Bound states of a network with ten attractive vertices and two leads

The wires are AB, AD, BC, BJ, DE, DF, EG, EK, FL, GH, GI, HJ, IJ, IK, IL of length 1. Half-infinite leads start at C and E. A continuous ψ has the energy ∫ψ′² + Σαψ(vertex)², with α = −3 at A, H, I, K and L; α = −2 at B, C, E, F and J; α = 0 at D; α = 2 at G. Count the levels λ = −κ² below the continuum, and bound them.

Bounds on λ and κ are rounded outwards (lower ones down, upper ones up), and for the supersolution κ coth κℓ is rounded down and κ/sinh κℓ up. Percentages and factors come from the printed bounds, and are rounded up.

For given vertex values, named after the vertices, the least energy is approached with ψ linear on the wires and nearly constant on the leads:

−A² + B² − C² + 3D² + E² + 5G² − H² + I² + J² − K² − L² − 2AB − 2AD − 2BC − 2BJ − 2DE − 2DF − 2EG − 2EK − 2FL − 2GH − 2GI − 2HJ − 2IJ − 2IK − 2IL
= −(C + B)² − (A + B + D)² + 3(B + D/3 − J/3)² − (H + G + J)² − (K + E + I)² − (L + F + I)² + (F − D + I)² + (8/3)(D − 3E/8 + 3I/8 + J/8)² + (13/8)(E − 8G/13 + 11I/13 + J/13)² + (70/13)(G − I/35 + J/5)² + (16/35)(I − 21J/8)² − (7/4)J².

With six negative squares, there are exactly six negative levels.

Cutting every wire at its midpoint lowers all levels, and forcing ψ = 0 at a vertex's neighbours raises the lowest. Either way, each attractive vertex is left at the centre of a star, whose κ solves one equation.

vertex | cut star | pinned star
A, H, K, L | κ[2 tanh(κ/2)] = 3, κ ≤ 1.981 | κ[2 coth(κ)] = 3, κ ≥ 1.28
B, J | κ[3 tanh(κ/2)] = 2, κ ≤ 1.223 | unbound: Σ1/ℓ = 3 ≥ 2
C | κ[1 + tanh(κ/2)] = 2, κ ≤ 1.279 | κ[1 + coth(κ)] = 2, κ ≥ 0.796
E | κ[1 + 3 tanh(κ/2)] = 2, κ ≤ 0.889 | unbound: Σ1/ℓ = 3 ≥ 2
F | κ[2 tanh(κ/2)] = 2, κ ≤ 1.544 | unbound: Σ1/ℓ = 2 ≥ 2
I | κ[4 tanh(κ/2)] = 3, κ ≤ 1.307 | unbound: Σ1/ℓ = 4 ≥ 3

So −3.93 ≤ λ₁ ≤ −1.63.

For given vertex values, the least energy plus κ²∫ψ² is a quadratic form. Its matrix Q has the diagonal α + κ×(leads) + Σκ coth κℓ and the off-diagonals −κ/sinh κℓ. At κ = 1.63, (κ coth κℓ, κ/sinh κℓ) is (1.760, 0.665) for ℓ = 1. Rounded down and applied to (16, 6, 3, 6, 5, 25, 3, 13, 14, 7, 25, 50), Q gives

A: 0.520×16 − 0.665×(6 + 6) = 0.34
B: 3.280×6 − 0.665×(16 + 3 + 7) = 2.39
C: 1.390×3 − 0.665×6 = 0.18
D: 5.280×6 − 0.665×(16 + 5 + 25) = 1.09
E: 4.910×5 − 0.665×(6 + 3 + 25) = 1.94
F: 1.520×25 − 0.665×(6 + 50) = 0.76
G: 7.280×3 − 0.665×(5 + 13 + 14) = 0.56
H: 0.520×13 − 0.665×(3 + 7) = 0.11
I: 4.040×14 − 0.665×(3 + 7 + 25 + 50) = 0.035
J: 3.280×7 − 0.665×(6 + 13 + 14) = 1.015
K: 0.520×25 − 0.665×(5 + 14) = 0.365
L: 0.520×50 − 0.665×(25 + 14) = 0.065

Such a positive vector with no negative row (a supersolution) makes Q positive semidefinite, so λ₁ ≥ −2.6569. In general Q has one negative pivot for each level below −κ². Take the pivots from A to L.

At κ = 1.623 they are 0.509, 2.39, 1.19, 4.02, 4.78, 1.40, 7.17, 0.447, 3.95, 1.89, 0.287, 0.0033, and at 1.622 the negative one is L's −0.00030, so −2.6342 ≤ λ₁ ≤ −2.6308.
At κ = 1.504 they are 0.321, 1.44, 0.820, 1.09, 4.03, 0.816, 6.85, 0.248, 3.55, −1.76, 0.145, 0.0032, and at 1.503 the negative ones are J's −2.1 and L's −0.015, so −2.2621 ≤ λ₂ ≤ −2.2590.
At κ = 1.47 they are 0.268, 1.00, 0.596, −3.66, 4.51, 1.40, 6.79, 0.193, 3.43, 0.598, −0.058, 0.035, and at 1.469 the negative ones are D's −4.0, K's −0.069 and L's −0.0033, so −2.1609 ≤ λ₃ ≤ −2.1579.
At κ = 1.424 they are 0.198, 0.128, −3.11, 20.4, 4.20, 1.17, 6.67, 0.119, 3.26, −1.95, −0.049, 0.018, and at 1.423 the negative ones are C's −4.1, J's −2.0, K's −0.052 and L's −0.0059, so −2.0278 ≤ λ₄ ≤ −2.0249.
At κ = 0.972 they are −0.407, 3.70, 0.070, 2.28, 2.54, 0.230, 5.55, −0.539, 2.09, −1.31, −1.04, 0.504, and at 0.971 the negative ones are A's −0.41, H's −0.54, J's −1.9, K's −1.0 and L's −0.13, so −0.9448 ≤ λ₅ ≤ −0.9428.
At κ = 0.217 they are −0.969, 2.06, −1.24, 3.75, 1.00, −0.300, 4.29, −1.20, 0.877, 0.844, −4.27, 0.00012, and at 0.216 the negative ones are A's −0.97, C's −1.2, F's −0.30, H's −1.2, K's −4.3 and L's −0.0085, so −0.04709 ≤ λ₆ ≤ −0.04665.

Against those upper bounds, κ² of the deepest cut stars overstates the binding energies by at most 50%, 74%, 82%, 94%, a factor of 2.6 and a factor of 37, and the supersolution, with κ set just above the numerical ground state's, overstates the first by at most 1.00%.

With R the inverse of the zero-energy form's matrix, changing one α by −1/Rᵥᵥ makes that form singular, and a level passes through zero.

vertex | α | Rᵥᵥ | the count becomes
A | −3 | −4/7 | 5 for α ≥ −5/4
B | −2 | −1/14 | 5 for α ≥ 12
C | −2 | −15/14 | 5 for α ≥ −16/15 ≈ −1.07
D | 0 | −11/14 | 5 for α ≥ 14/11 ≈ 1.27
E | −2 | −29/28 | 5 for α ≥ −30/29 ≈ −1.03
F | −2 | −127/28 | 5 for α ≥ −226/127 ≈ −1.78
G | 2 | 5/28 | 7 for α < −18/5
H | −3 | −5/4 | 5 for α ≥ −11/5
I | −3 | −7/4 | 5 for α ≥ −17/7 ≈ −2.43
J | −2 | −4/7 | 5 for α ≥ −1/4
K | −3 | −2/7 | 5 for α ≥ 1/2
L | −3 | −11/14 | 5 for α ≥ −19/11 ≈ −1.73